A donor in a prolate valley and a magnetic field

The masses along x, y and z are 1, 1 and 20. In effective atomic units H = ½(p_x + A_x)² + ½(p_y + A_y)² + 0.025p_z² − 1/r, with A = ½(−y, x, 0) for a field B = 1. Enclose E, the second level with L_z = m = 0 and even parity under z → −z, in the 3D continuum.

Bounds are rounded outwards (lower ones down, upper ones up). Gaps and percentages come from the printed numbers.

Without the attraction the spectrum starts at E₀ = 0.5, the lowest Landau level.

Lowering every inverse mass to 0.05 and dropping the harmonic term leaves a Coulomb level with n = 2, so E ≥ −1/(2·0.05·2²) ≥ −2.5000.

To prove E ≥ ε, show that H − ε has at most one negative eigenvalue. For a share t of the kinetic energy, write H − ε = [t(p² + λ²)/2 − 1/r] + W. The bracket is diagonal in the Sturmians, which are Coulomb functions with the common exponent λ and ⟨1/r⟩ = 1. Its entries are tλn − 1, with n = radial nodes + ℓ + 1, so only the first few are negative. W is a sum of squares ‖Xψ‖². Projecting each Xψ on a few Sturmians can only lower it, and leaves a finite matrix (Bazley–Fox).

Take t = 0.05, λ = 7.1 and ε = −0.7853, so that W = 0.475|p_x − ip_y − ½i(x − iy)|² + 0.00625(x² + y²) + 0.00005 in this sector, where |X|² means X†X. Drop the last term, which is positive. Let c₁ to c₈ be ψ's coefficients on (nℓ) = 1s, 2s, 3s, 3d, 4s, 4d, 5s, 5d. The bracket is nonnegative on all others, and on these it gives
  −0.645c₁² − 0.29c₂² + 0.065c₃² + 0.065c₄² + 0.42c₅² + 0.42c₆² + 0.775c₇² + 0.775c₈².
Projected on n ≤ 3, the term in |p_x − ip_y − ½i(x − iy)|² adds
  1.957(c₁ + 0.5108c₂ − 0.5864c₃ + 0.8423c₄ − 0.3619c₅ + 0.3516c₆ + 0.007643c₇ − 0.006395c₈)²
  + 2.058(c₂ + 0.08048c₃ − 0.03311c₄ − 0.7951c₅ + 0.7732c₆ + 0.01634c₇ − 0.01367c₈)².
The term in x² + y² adds
  3.492e-5(c₁ − 2.121c₂ + 1.732c₃ − 1.225c₄ − 0.5000c₅ + 0.5000c₆)²
  + 8.731e-5(c₂ − 2.449c₃ + (2√3/5)c₄ + 2.121c₅ − 1.273c₆ − 0.6325c₇ + 0.5292c₈)².
The sum has the diagonal 1.31, 2.28, 0.752, 1.46, 1.98, 1.89, 0.776, 0.775. Eliminating c₈ down to c₁ gives the pivots 0.775, 0.776, 1.89, 0.766, 1.29, 0.099, 0.0064, −0.691. With only one negative pivot, E ≥ −0.7853.

Now every square is projected on n ≤ N + 1 and ℓ ≤ max ℓ + 1. The upper bound is Rayleigh–Ritz's on n ≤ N, with its own λ, and both are checked in interval arithmetic.
N | max ℓ | functions | λ | t | lower | upper | gap/binding | seconds, given λ
2 | 1 | 2 | 7 | 0.049 | −0.87 | 0.55 | 2.1 | 0.06
3 | 2 | 4 | 7 | 0.048 | −0.76 | 0.03 | 1.2 | 0.07
5 | 4 | 9 | 6 | 0.043 | −0.33 | −0.078 | 0.38 | 0.09
7 | 6 | 16 | 6 | 0.037 | −0.198 | −0.127 | 0.11 | 0.1
10 | 9 | 30 | 6 | 0.036 | −0.1708 | −0.149 | 0.033 | 0.06
14 | 13 | 56 | 8 | 0.02 | −0.1642 | −0.1612 | 0.0045 | 0.07
20 | 17 | 108 | 10 | 0.013 | −0.16313 | −0.16278 | 5.3e-4 | 0.09
28 | 21 | 198 | 12 | 0.0091 | −0.162983 | −0.162932 | 7.7e-5 | 0.1
40 | 27 | 378 | 15 | 0.0058 | −0.1629556 | −0.1629474 | 1.2e-5 | 0.5
55 | 35 | 684 | 20 | 0.0033 | −0.1629503 | −0.1629482 | 3.2e-6 | 1
λ and t are only roughly tuned in each row, so a row can do worse than an earlier bound. The binding energy obeys 0.6629482 ≤ E₀ − E ≤ 0.6629503, and relative gaps use its lower end. The earlier lower bounds fall short of the best upper one by 353% (heaviest mass) and 94% (the worked projection).

At N = 28 and ε = −0.162983, W = 0.49545|p_x − ip_y − ½i(x − iy)|² + 0.0011375(x² + y²) + 0.02045p_z² + 0.003233. Without the term in |p_x − ip_y − ½i(x − iy)|², the bound is −7.7; without x² + y², the bound is −0.1645; without p_z², the bound is −0.55.

Keeping only the lowest angular momenta, at N = 28 and the same λ, with t searched afresh:
max ℓ | its weight in ψ at N = 55 (uncertified) | lower | upper
0 | 0.6004 | −0.88 | 0.45
2 | 0.2189 | −0.46 | 0.02
4 | 0.1208 | −0.251 | −0.081
6 | 0.0425 | −0.185 | −0.130
8 | 0.0126 | −0.1688 | −0.150

The best Ritz function's moments (uncertified) are ⟨1/r⟩ ≈ 0.980, ⟨x² + y²⟩ ≈ 1.31, ⟨z²⟩ ≈ 0.656, ⟨p_x² + p_y²⟩ ≈ 0.890 and ⟨p_z²⟩ ≈ 8.36.

Other levels, bounded the same way:
sector | level | lower | upper | level − E ≥ | ≤
m = 0, odd in z | 1 | −0.34818 | −0.34812 | −0.18524 | −0.18516
m = −1, even in z | 1 | −0.11665 | −0.11664 | 0.04629 | 0.04632
m = −1, odd in z | 1 | 0.01417 | 0.01418 | 0.17711 | 0.17714
m = 0, even in z | 1 | −0.96433 | −0.96430 | −0.80139 | −0.80134

Varying B:
B | E₀ | binding at least | at most
0.3 | 0.15 | 0.50462 | 0.50464
0.7 | 0.35 | 0.60588 | 0.60590
1 | 0.5 | 0.66294 | 0.66296
1.4 | 0.7 | 0.72531 | 0.72533